Bounds on the spin states of an octahedral d⁵ complex

The cluster has seven orbitals and nine electrons, with model parameters in eV:
- ion A: orbitals xz, yz, xy, z² and x²−y² at ε = −21.6, with z² and x²−y² raised by 1.5; U = 6, J = 0.8
- ligand L: orbitals z² and x²−y² at ε = 0; no interaction
Each atom has Σ εᵢnᵢ + U Σ nᵢ↑nᵢ↓, plus Kanamori's (U − 5J/2)nᵢnⱼ − 2J Sᵢ·Sⱼ + J(c†ᵢ↑c†ᵢ↓cⱼ↓cⱼ↑ + h.c.) for each pair of its orbitals. The hopping −t Σσ (c†ᵢσ cⱼσ + h.c.) has t = 2.04 for A(z²)–L(z²) and A(x²−y²)–L(x²−y²). Ligand orbitals are named after the d orbitals whose symmetry they share.

E(S) is this finite model's lowest energy with total spin S, measured from −69 eV, the rounded minimum without hopping. Which spin is lowest, and how much of the Hilbert space does a proof need?

Bounds are rounded outwards (lower ones down, upper ones up, after a tiny safety margin that can shift even round values). Unless stated otherwise, differences and percentages come from the printed numbers, and those marked ≤ are rounded up.

Write n(s) for an atom with n electrons and spin s. The atomic multiplets used below are
- A: 5(5/2) at −69; 5(3/2) at −65.9; 5(1/2) at −64.539; 6(2) at −67 and −65.5; 6(1) at −64.811, −63.8 and −62.678; 6(0) at −63.211; 7(3/2) at −61.4 and −59.9; 7(1/2) at −59
- L: 0 for any filling

Sort the states of spin S into classes by the multiplet on each atom. If a state's parts have lengths xₖ, then ⟨H⟩ ≥ Σ fₖxₖ² − 2Σ τₖₗxₖxₗ, where fₖ is class k's atomic energy and τₖₗ, for l < k, is the norm of the hopping between two classes. So this comparison matrix's lowest eigenvalue bounds E(S) from below. H also conserves the parity of the electron count in each of {A(z²), L(z²)}, {A(x²−y²), L(x²−y²)}, A(xz), A(yz) and A(xy), so each parity sector can have its own matrix, and E(S) is at least the least of their bounds. Numerically a lowest state lies in (even, even, even, even, odd) for S = 1/2, (odd, even, even, odd, odd) for S = 3/2 and (odd, odd, odd, odd, odd) for S = 5/2. There the matrix has 20 classes for S = 1/2, 10 classes for S = 3/2 and three classes for S = 5/2, of which the table lists the main ones.

class | A L | f | τ to earlier rows, S = 1/2 | τ to earlier rows, S = 3/2 | τ to earlier rows, S = 5/2 | x² at the bound, S = 5/2 | true weight
1 | 5(5/2) 4(0) | 0 | no such state | no such state | – | 0.709 | 0.709
2 | 6(2) 3(1/2) | 2 | no such state | – | no such state | – | –
3 | 5(3/2) 4(0) | 3.1 | no such state | 2.21 to 2 | no such state | – | –
4 | 6(2) 3(1/2) | 3.5 | no such state | no such state | 2.88 to 1 | 0.276 | 0.276
5 | 6(1) 3(1/2) | 4.189 | – | no such state | no such state | – | –
6 | 5(1/2) 4(0) | 4.461 | 3.43 to 5 | no such state | no such state | – | –
7 | 6(1) 3(1/2) | 5.2 | no such state | 2.21 to 3 | no such state | – | –
8 | 6(0) 3(1/2) | 5.789 | 1.98 to 6 | no such state | no such state | – | –
9 | 6(1) 3(1/2) | 6.322 | no such state | 1.48 to 3 | no such state | – | –
10 | 7(3/2) 2(1) | 7.6 | 3.21 to 5 | no such state | no such state | – | –
11 | 7(3/2) 2(0) | 9.1 | no such state | 2.79 to 2, 2.04 to 7, 1.63 to 9 | no such state | – | –
12 | 7(3/2) 2(1) | 9.1 | no such state | 1.25 to 2, 2.08 to 7, 1.21 to 9 | no such state | – | –
13 | 7(1/2) 2(0) | 10 | 2.41 to 5, 1.97 to 8 | no such state | no such state | – | –
14 | 7(1/2) 2(1) | 10 | 0.983 to 5, 2.95 to 8 | no such state | no such state | – | –
the rest | … | … | … | … | … | 0.015 | 0.015

With their entries unrounded, the whole matrices' lowest eigenvalues are at least −1.3988, −1.5500 and −1.7987. Next, keep all states below a cut in f. Alone they give an upper bound. Keeping their coupling to the rest, whose own block is replaced by floors from its comparison matrix, gives a lower bound. For S = 5/2 the cuts keep 1, 7, 11, 20 and 21 of 21 states. The last row is a verified diagonalization, and the others took 1.2 s in all.

method | E(1/2) | E(3/2) | E(5/2)
classes by charge alone | ≥ −1.684 | ≥ −2.186 | ≥ −2.361
classes by multiplet | ≥ −1.761 | ≥ −1.550 | ≥ −1.799
classes by multiplet and parity | ≥ −1.399 | ≥ −1.550 | ≥ −1.799
cut at 1 eV | ≥ −1.399 | ≥ −1.550 | [−1.799, 0.001]
cut at 3 eV | ≥ −1.399 | [−1.550, 2.001] | [−1.799, 0.001]
cut at 6 eV | [−1.399, 0.516] | [−1.550, −0.124] | [−1.799, −1.624]
cut at 10 eV | [−1.233, −0.178] | [−1.183, −1.079] | [−1.799, −1.624]
cut at 16 eV | [−1.119, −0.903] | [−1.183, −1.135] | [−1.799, −1.798]
all states | [−1.0969, −1.0968] | [−1.1827, −1.1826] | [−1.7987, −1.7986]

For S = 5/2 the multiplet bound in the sector shown is tight to 10⁻⁶ eV before rounding. Finer classes needn't help: for S = 1/2, splitting the charge classes by multiplet lowers the bound. The ground state is a sextet, and the quartet is 615.9 to 616.1 meV higher. Given its upper bound, the rows down to classes by multiplet already exclude the other spins shown.

With every hopping scaled, the bound by multiplet and parity and a numerical eigenvector give these brackets.

factor | E(1/2) | E(3/2) | E(5/2) | width/|E(5/2)|
0.25 | [3.241, 3.258] | [1.6669, 1.6738] | [−0.14466, −0.14465] | ≤0.01%
0.5 | [1.875, 1.949] | [0.851, 0.915] | [−0.54002, −0.54001] | ≤0.01%
1.5 | [−5.080, −4.463] | [−4.456, −3.653] | [−3.38006, −3.38005] | ≤0.01%
2 | [−8.980, −8.017] | [−7.587, −6.311] | [−5.12016, −5.12015] | ≤0.01%